Anticommutation bounds for Ising bonds with mixed axes on a triangulated polyhedron with 9 vertices

With Pauli matrices X, Y, Z on 9 sites, H is the sum of
XᵢXⱼ on i–j = 1–3, 2–5, 2–9, 3–4, 3–6, 3–9, 5–6, 7–8
ZᵢZⱼ on i–j = 1–2, 1–9, 2–3, 2–8, 3–5, 4–5, 4–6, 5–8, 6–7, 6–8, 6–9, 7–9, 8–9
Bound its lowest eigenvalue E₀.

Bounds, including those on the stars' eigenvalues, are rounded outwards (lower ones down, upper ones up). Percentages come from the printed bounds.

The 21 terms alone give E₀ ≥ −21×1 = −21. If strings P anticommute in pairs, (Σ cP)² = Σ c². Split H into such groups, and add up their minima:
  X₁X₃ + Z₁Z₉ ≥ −√2
  X₂X₅ + Z₁Z₂ ≥ −√2
  X₂X₉ + Z₂Z₃ ≥ −√2
  X₃X₄ + Z₄Z₅ ≥ −√2
  X₃X₆ + Z₃Z₅ ≥ −√2
  X₃X₉ + Z₆Z₉ ≥ −√2
  X₅X₆ + Z₆Z₈ ≥ −√2
  X₇X₈ + Z₈Z₉ ≥ −√2
  the 5 terms left, one by one, ≥ −5
So E₀ ≥ −8×√2 − 5×1 ≥ −16.314.

Halving some terms between two groups does better:
  X₁X₃ + Z₁Z₂ ≥ −√2
  0.5X₂X₅ + Z₂Z₈ ≥ −√1.25
  0.5X₂X₅ + Z₄Z₅ ≥ −√1.25
  0.5X₂X₉ + Z₁Z₉ ≥ −√1.25
  0.5X₂X₉ + Z₈Z₉ ≥ −√1.25
  0.5X₃X₄ + Z₃Z₅ ≥ −√1.25
  0.5X₃X₄ + Z₄Z₆ ≥ −√1.25
  X₃X₆ + Z₂Z₃ ≥ −√2
  0.5X₃X₉ + Z₆Z₉ ≥ −√1.25
  0.5X₃X₉ + Z₇Z₉ ≥ −√1.25
  X₅X₆ + Z₅Z₈ ≥ −√2
  0.5X₇X₈ + Z₆Z₇ ≥ −√1.25
  0.5X₇X₈ + Z₆Z₈ ≥ −√1.25
So E₀ ≥ −3×√2 − 10×√1.25 ≥ −15.423.

Or split H into stars, each with half of each of one site's bonds. Their lowest eigenvalues are at least −1.119 for {1,4,7}, −1.803 for {2,5}, −2.237 for {3,6,9} and −2.062 for {8}, so E₀ ≥ −15.736.

From above, take a stabilizer state with Z₁Z₂ = Z₁Z₉ = Z₂Z₃ = Z₂Z₈ = Z₃Z₅ = Z₄Z₅ = Z₄Z₆ = Z₆Z₇ = −1. Then Z₅Z₈ = Z₂Z₃·Z₂Z₈·Z₃Z₅ = −1, Z₆Z₈ = Z₂Z₃·Z₂Z₈·Z₃Z₅·Z₄Z₅·Z₄Z₆ = −1, Z₇Z₉ = Z₁Z₂·Z₁Z₉·Z₂Z₃·Z₃Z₅·Z₄Z₅·Z₄Z₆·Z₆Z₇ = −1, Z₈Z₉ = Z₁Z₂·Z₁Z₉·Z₂Z₈ = −1 and Z₆Z₉ = Z₁Z₂·Z₁Z₉·Z₂Z₃·Z₃Z₅·Z₄Z₅·Z₄Z₆ = +1 (frustrated). The other 8 terms average 0, as each anticommutes with one of these (X₁X₃ with Z₁Z₂, X₂X₅ with Z₁Z₂, X₂X₉ with Z₁Z₂, X₃X₄ with Z₂Z₃, X₃X₆ with Z₂Z₃, X₃X₉ with Z₁Z₉, X₅X₆ with Z₃Z₅, X₇X₈ with Z₂Z₈). So E₀ ≤ −12×1 + 1 = −11.

Diagonalization certifies −11.93032 ≤ E₀ ≤ −11.93031. Relative to that upper bound, the groups are 29% off, the stars 32% and the stabilizer state 7.8%. A moment bound minimizes ⟨H⟩ requiring only ⟨O†O⟩ ≥ 0, for O in the span of 1 and:
  the 27 single Paulis (47 moments after symmetry): E₀ ≥ −18.046, 51% off
  the 21 terms, knowing only which anticommute (Lovász): E₀ ≥ −15.265, 28% off
  the terms, with their true products (92 moments): E₀ ≥ −13.442, 13% off
  + all strings on a site or bond (689 moments, 0.3 s): E₀ ≥ −12.087, 1.3% off
  + products of touching terms (877 moments, 0.7 s): E₀ ≥ −11.947, 0.14% off
  + products of any two terms (1746 moments, 5 s): E₀ ≥ −11.93041, <0.001% off

Uncertified means of each type of term:
term | Lovász | last relaxation | a ground state
XX | −0.524 | −0.248 | −0.248
ZZ | −0.852 | −0.765 | −0.765